Bosons with density-assisted hopping on the edge-centred diamond lattice at filling 1

Each site of the infinite edge-centred diamond lattice (a B site divides each bond of a diamond lattice of A sites) holds any number of bosons, n = b†b. An A site (1/3 of all) has 4 neighbours, and a B site has 2 neighbours.
H = −Σ_⟨ij⟩ K_ij + Σ u_i, with K_ij = b_i†b_j + (1/3)b_i†(n_i + n_j)b_j + h.c. and u = 8n(n − 1).
Bound e, the lowest energy per site at mean density ⟨n⟩ = 1.

Bounds and percentage ranges are rounded outwards (lower ends down, upper ends up), and the tail's coefficients down. Gaps and other percentages come from the printed numbers.

Anderson's bound writes H as a sum of overlapping cluster Hamiltonians h, each at least its lowest level. A chemical potential handles the density: replacing u by v = u − 7.8n shifts e by −7.8. Each h conserves N = Σ n, so small N can be diagonalized (levels at or near the minimum are rounded down, to certified floors). For the tail of large N, h is bounded by a sum of one-site floors, since K_ij ≤ κ_i + κ_j with κ = (2/3)n + (2/3)n².
A bond, from A to B, has h = −K₁₂ + ¼v₁ + ½v₂. On |0, 2⟩, |1, 1⟩, |2, 0⟩ it is [0.2, −(4/3)√2, 0; −(4/3)√2, −5.85, −(4/3)√2; 0, −(4/3)√2, 0.1]. For N = 0…4 the lowest levels are 0, −4.322, −6.864, −6.833, −5.002. For whole n the floor is (4/3)n² − (277/60)n ≥ 3n − 10.85 on A and (10/3)n² − (257/30)n ≥ 3n − 9.8 on B, so h ≥ 3N − 20.65, which is at least −5.65 from N = 5 on. So e ≥ 7.8 + 4/3 × (−6.864) ≥ −1.352.

For the star of bonds around an A site, let h be 0.91u − 2.75n at the centre, plus the mean of 1.34u − 1.6n − 3.16K over its 4 neighbours. For N = 0…7 the lowest levels are 0, −3.544, −4.926, −5.88, −6.4236, −6.4239, −4.204, −1.037. For whole n the floor is (388/75)n² − 12.137n ≥ 3n − 9.9637 on the centre and (323/150)n² − (541/150)n ≥ 3n − 4.6 on each of 4 tips, so h ≥ 3N − 28.3637, which is at least −4.3637 from N = 8 on.
For the star of bonds around a B site, let h be 0.33u − 2.07n at the centre, plus the mean of 0.045u − 0.06n − 0.42K over its 2 neighbours. For N = 0…6 the lowest levels are 0, −2.112, −2.291, −2.4053, −2.379, −2.244, −1.992, and none is below −1.623 from there to N = 19. For whole n the floor is 2.36n² − 4.99n ≥ 0.45n − 3.08 on the centre and 0.04n² − 0.35n ≥ 0.45n − 4 on each of 2 tips, so h ≥ 0.45N − 11.08, which is at least −2.08 from N = 20 on.
The stars add up to H with u replaced by u − 2.87n, so e ≥ 2.87 + 1/3 × (−6.4239) + 2/3 × (−2.4053) ≥ −0.875.

Trial states bound e from above. The best Gutzwiller product of one-site states that was found has probabilities P(0), P(1), … ≈ 0.106, 0.765, 0.124, 0.005, <0.001, … with |⟨b⟩| = 0.76 on A, and 0.080, 0.854, 0.065, 0.001, <0.001, … with |⟨b⟩| = 0.61 on B. From its unrounded amplitudes, on-site energy 1.462 and hopping −1.767 give e ≤ −0.305. Products of clusters of 2 and 1 sites, holding 1/4 of the bonds, give −0.359. Those of 4 sites, holding 9/16 of the bonds, give −0.442. A pair gas starts from n = 1 everywhere, with energy 0. Exciting a bond to (|2, 0⟩ + |0, 2⟩)/√2 costs Δ = 16, with matrix element τ = 8/3. Let ψ be the square root of a distribution that excites disjoint bonds with weight y² each, y = 0.15. As ψ ≥ 0 and no off-diagonal element of H is positive, other hops can be dropped, and a bond that is excited with probability w adds at most w(Δ − 2τ/y). The monomer–dimer recursion gives w ≥ 0.02025. With 4/3 bonds per site that adds at most −0.528, so e ≤ −0.528.

In the table, a cluster's bonds first have equal weights within a class, each with its share of its ends. Then each u, n and bond gets its own weight. The chemical potential is optimized for every entry. Sectors up to the listed N (lower for a row's smaller clusters) are certified one by one, on symmetric states, which hold the lowest level by Perron–Frobenius. A double star is a bond and every bond that touches it. An asterisk means that the tail's floor is reached, so a higher N could do better. Gaps from the reweighted bounds to −0.528 are relative to T = 0.960, the size of the retained hopping energy in the pair gas.
clusters | sites | N ≤ | states in the largest sector | e ≥ (equal) | e ≥ (reweighted) | gap | seconds
bonds | 2 | 24 | 25 | −1.352 | −1.352 | 86% | 0.08
stars | 5, 3 | 26 | 1683 | −0.930 | −0.875 | 36% | 2
double stars | 6 | 23 | 21436 | −0.854 | −0.787* | 27% | 16

For the double stars, leaving the weights of n, of u or of the bonds unoptimized gives −0.815, −0.845 or −0.818. With all weights free, also making equivalent sites agree on every P(n) up to n = 4 gives −0.782. Thus −0.782 ≤ e ≤ −0.528, and the Gutzwiller bound is too high by 23% to 50% of T.

With the hopping scaled by s, using reweighted stars:
s | e ≥ | Gutzwiller e ≤ | its largest |⟨b⟩|
1/4 | −0.042 | 0.000 | 0
1/2 | −0.187 | 0.000 | 0
3/4 | −0.462 | −0.011 | 0.40
5/4 | −1.415 | −0.849 | 0.88
As e is concave in s, the true hopping energy at s = 1 is at least (−1.415 + 0.528)/0.25 = −3.548 and at most (−0.528 + 0.187)/0.5 = −0.682.